Ising chain of seven spins with a mode that stretches three bonds

With Pauli matrices X, Y, Z, and no cut-off on the quanta, whose energy is the unit,
H = h + a†a + gV(a + a†), g = 0.6,
h = X₁ + X₂ + X₃ + X₄ + X₅ + X₆ + X₇ − 0.25(Z₁Z₂ + Z₂Z₃ + Z₃Z₄ + Z₄Z₅ + Z₅Z₆ + Z₆Z₇),
V = Z₂Z₃ + Z₄Z₅ + Z₆Z₇.
Enclose the lowest energy E.

Bounds are rounded outwards (lower ones down, upper ones up). Gaps come from the printed numbers.

h has the lowest level −7.094. With |A|² = A†A, dropping |a + gV|² leaves h − 0.36V² ≥ −8.465, where
V² = 3 + 2(Z₂Z₃Z₄Z₅ + Z₂Z₃Z₆Z₇ + Z₄Z₅Z₆Z₇).
The bound ignores the commutators
C = [h, V] = −2i(Y₂Z₃ + Z₂Y₃ + Y₄Z₅ + Z₄Y₅ + Y₆Z₇ + Z₆Y₇),
D = [V, C] = −4(X₂ + X₃ + X₄ + X₅ + X₆ + X₇),
C†C = 24 + 8(X₂X₃ + X₄X₅ + X₆X₇) + 8(Y₂Z₃Y₄Z₅ + Y₂Z₃Z₄Y₅ + Z₂Y₃Y₄Z₅ + Z₂Y₃Z₄Y₅ + Y₂Z₃Y₆Z₇ + Y₂Z₃Z₆Y₇ + Z₂Y₃Y₆Z₇ + Z₂Y₃Z₆Y₇ + Y₄Z₅Y₆Z₇ + Y₄Z₅Z₆Y₇ + Z₄Y₅Y₆Z₇ + Z₄Y₅Z₆Y₇).

Eigenstates have ⟨[H, Va]⟩ = ⟨(C − V)a − gV²⟩ = 0. Adding cg times this and its adjoint turns the square into |a + g(1 − c)V − gcC|², and leaves h − g²[(1 + c²)V² − c(1 − c)D + c²C†C]. Its lowest level, a lower bound on E for any c, is at least −8.124 at c = 0.05, −7.895 at 0.1, −7.788 at 0.15, −7.840 at 0.2 and −8.190 at 0.25 (near the best of eleven values tried, 80 ms in all). For c = 0.15 the operator is
h − 0.3681V² + 0.0459D − 0.0081C†C = −1.2987 + X₁ + 0.8164(X₂ + X₃ + X₄ + X₅ + X₆ + X₇) − 0.25(Z₁Z₂ + Z₂Z₃ + Z₃Z₄ + Z₄Z₅ + Z₅Z₆ + Z₆Z₇) − 0.0648(X₂X₃ + X₄X₅ + X₆X₇) − 0.0648(Y₂Z₃Y₄Z₅ + Y₂Z₃Z₄Y₅ + Z₂Y₃Y₄Z₅ + Z₂Y₃Z₄Y₅ + Y₂Z₃Y₆Z₇ + Y₂Z₃Z₆Y₇ + Z₂Y₃Y₆Z₇ + Z₂Y₃Z₆Y₇ + Y₄Z₅Y₆Z₇ + Y₄Z₅Z₆Y₇ + Z₄Y₅Y₆Z₇ + Z₄Y₅Z₆Y₇) − 0.7362(Z₂Z₃Z₄Z₅ + Z₂Z₃Z₆Z₇ + Z₄Z₅Z₆Z₇).

The adiabatic bound works with the coordinate q = (a + a†)/2 instead. The zero-point energy of an oscillator of frequency κ gives a†a ≥ (1 − κ²)q² − (1 − κ)/2, and what is left can be minimized at each q. The lowest level of h + 1.2qV is concave in q, so it lies above its chords, and its slope is at most 3.6 in size. At q = −2.4, −2, …, 2.4 it is at least −12.26, −11.061, −9.94, −8.928, −8.074, −7.44, −7.094, −7.087, −7.419, −8.042, −8.889, −9.895, −11.013. With κ = 0.15 the worst piece is −6.366 + 2.135q + 0.9775q² − 0.425, at q ≈ −1.092, so E ≥ −7.957. A finer and wider grid gives −7.946 at κ = 0.15, and a coherent state at q = −1.2 gives E ≤ −7.487.

Ritz gives −7.356 with 1 quantum, −7.478 with 2, −7.597 with 4 and −7.63456 with 8. From below, E ≥ x if every 128×128 pivot Fₙ = h + n − x − (n + 1)g²VFₙ₊₁⁻¹V is positive, where a completed square shows Fₙ ≥ n/2 for large n. With that and Ritz at 26 quanta, E is in [−7.6351099, −7.6351098] (0.7 s). Relative to the shift from h's level (≈ 0.541) the gaps are 153% (square), 28% (commutator) and 57% (adiabatic).

uncertified means | h | V² | D | C†C
lowest level at c = 0 | −6.80 | 4.63 | 21.99 | 31.53
at c = 0.15 | −6.60 | 5.00 | 20.51 | 35.74
Ritz state, with ⟨a†a⟩ ≈ 1.0 | −6.31 | 5.05 | 19.13 | 46.82

As g varies, with the lower bounds on the left:
g | square | commutator (c) | adiabatic (κ) | E | coherent state
0.15 | −7.165 | −7.122 (0.15) | −7.170 (0.9) | [−7.111, −7.110] | −7.097
0.3 | −7.387 | −7.213 (0.15) | −7.291 (0.75) | [−7.168, −7.167] | −7.111
0.45 | −7.797 | −7.397 (0.15) | −7.494 (0.45) | [−7.294, −7.293] | −7.163
0.6 | −8.465 | −7.788 (0.15) | −7.946 (0.15) | [−7.636, −7.635] | −7.487
0.9 | −11.064 | −10.516 (0.1) | −10.870 (0.05) | [−10.412, −10.411] | −10.378
1.2 | −15.951 | −15.702 (0.05) | −16.151 (0) | [−15.661, −15.660] | −15.649